Free energy of a spin-1 Heisenberg cluster of six sites

Quantum spins a, b, c, d, e, f of size 1 have H = ΣJ S·S′ = 3 (a·b + a·d + a·f + d·e + e·f) + b·c + c·d + c·e + c·f. With ħ and Boltzmann's constant 1, bound F = −T ln Z at T = 3.

Bounds are rounded outwards (lower ones down, upper ones up), and the gaps between them come from the printed numbers.

There are 3⁶ = 729 states. With X = S(S + 1) = 2, the means mₙ of Hⁿ over them are m₁ = 0, m₂ = ΣJ²XX′/3 = (5×9×2² + 4×2²)/3 = 196/3 and, with two triangles, cde and cef, m₃ = (2/3)ΣΠ(JX) − ΣJ³XX′/6 = (2/3)(2×24) − 556/6 = −182/3. Exact integer traces give the next ones as 37016/3, −289850/9, 31132528/9, −149126698/9.

Adding angular momenta, 3 a·(b + d + f) ≥ −12, c·(b + d + e + f) ≥ −5 and 3 e·(d + f) ≥ −9, so H ≥ −26. Parallel spins give the ceiling 19.

Z/729 is the mean over the spectrum of φ(x) = exp(−(1/3)x), whose derivatives alternate in sign. A Gauss, Radau or Lobatto rule replaces the spectrum by a few weighted nodes with the same first K moments. It fixes none, one or both of those two ends as nodes, and the others are the roots of an orthogonal polynomial. By Hermite's remainder it overestimates Z if it has a node at −26, and otherwise underestimates it.
K = 2: Radau gives (49/556) φ(−26) + (507/556) φ(98/39) ≈ 511.7 + 0.4, so F ≥ −38.491.
   Radau gives 0.84676 φ(−196/57) + (196/1279) φ(19) ≈ 2.664 + 0.0003, so F ≤ −22.714.
K = 3: Lobatto gives 0.04232 φ(−26) + 0.8580 φ(−595/643) + 0.09970 φ(19) ≈ 245.7 + 1.2 + 0.0002, so F ≥ −36.302.
   Gauss, from the roots of 42x² + 39x − 2744, gives 0.47133 φ(−8.5605) + 0.5287 φ(7.632) ≈ 8.177 + 0.042, so F ≤ −26.094.
K = 4: Radau, from the roots of 12317x² − 55536x − 636419, gives 0.018425 φ(−26) + 0.60586 φ(−5.2790) + 0.37571 φ(9.7879) ≈ 107.0 + 3.5 + 0.01, so F ≥ −33.891.
   Radau, from the roots of 13159x² + 110103x − 523138, gives 0.2785 φ(−11.75) + 0.6682 φ(3.383) + 0.05326 φ(19) ≈ 13.99 + 0.22 + 9×10⁻⁵, so F ≤ −27.736.
K = 5: Lobatto, from the roots of x² + 3.266x − 44.48, gives 0.009903 φ(−26) + 0.3995 φ(−8.499) + 0.5498 φ(5.233) + 0.04080 φ(19) ≈ 57.50 + 6.79 + 0.10 + 7×10⁻⁵, so F ≥ −32.270.
   Gauss, from the roots of x³ + 2.0944x² − 186.91x − 76.171, gives 0.15465 φ(−14.567) + 0.6499 φ(−0.4060) + 0.1954 φ(12.88) ≈ 19.87 + 0.74 + 0.003, so F ≤ −28.852.
K = 6: Radau, from the roots of x³ − 4.918358x² − 155.2923x + 286.1809, gives 0.0057802 φ(−26) + 0.254140 φ(−11.2108) + 0.6062 φ(1.779) + 0.1339 φ(14.35) ≈ 33.560 + 10.666 + 0.335 + 0.001, so F ≥ −31.166.
   Radau, from the roots of x³ + 12.78209x² − 97.48749x − 501.0592, gives 0.08704690 φ(−16.80848) + 0.51745 φ(−3.806) + 0.36553 φ(7.832) + 0.029975 φ(19) ≈ 23.606 + 1.840 + 0.027 + 5×10⁻⁵, so F ≤ −29.487.

Twenty traces took 0.2 s. Gaps are relative to −T ln 729 − F, which is 10.2 at the last row's midpoint, and some odd K are skipped.
K | F ≥ | F ≤ | gap
6 | −31.166 | −29.487 | 16%
7 | −30.478 | −29.774 | 6.9%
8 | −30.207 | −29.930 | 2.7%
9 | −30.065 | −29.977 | 0.86%
10 | −30.030 | −30.000 | 0.29%
12 | −30.0102 | −30.0081 | 0.021%
14 | −30.00880 | −30.00868 | 0.0012%
16 | −30.0087154 | −30.0087109 | 4.4×10⁻⁵%
For the lower bound at K = 6, the bond-by-bond floor −38 gives −35.132, and the floor −23.61 from a certified diagonalization gives −30.685.

The susceptibility has χT = tr M²e^(−H/T)/Z, with M = ΣSᶻ. The same rules bound that trace, on the spectrum weighted by M², and it is divided by the opposite bound on Z. The mean of M² over all states is ΣX/3 = 4, that of M²H is (2/9)ΣJXX′ = 152/9, and higher powers of H give 3020/9, 9464/3, 1864372/27, 2468104/3. With K = 12:
T | F ≥ | F ≤ | χT ≥ | χT ≤
12 | −81.877 | −81.876 | 2.834 | 2.835
6 | −45.102 | −45.101 | 2.066 | 2.067
3 | −30.011 | −30.008 | 1.249 | 1.252
3/2 | −25.37 | −25.16 | 0.55 | 0.79
3/4 | −25.11 | −23.56 | 0.02 | 5.25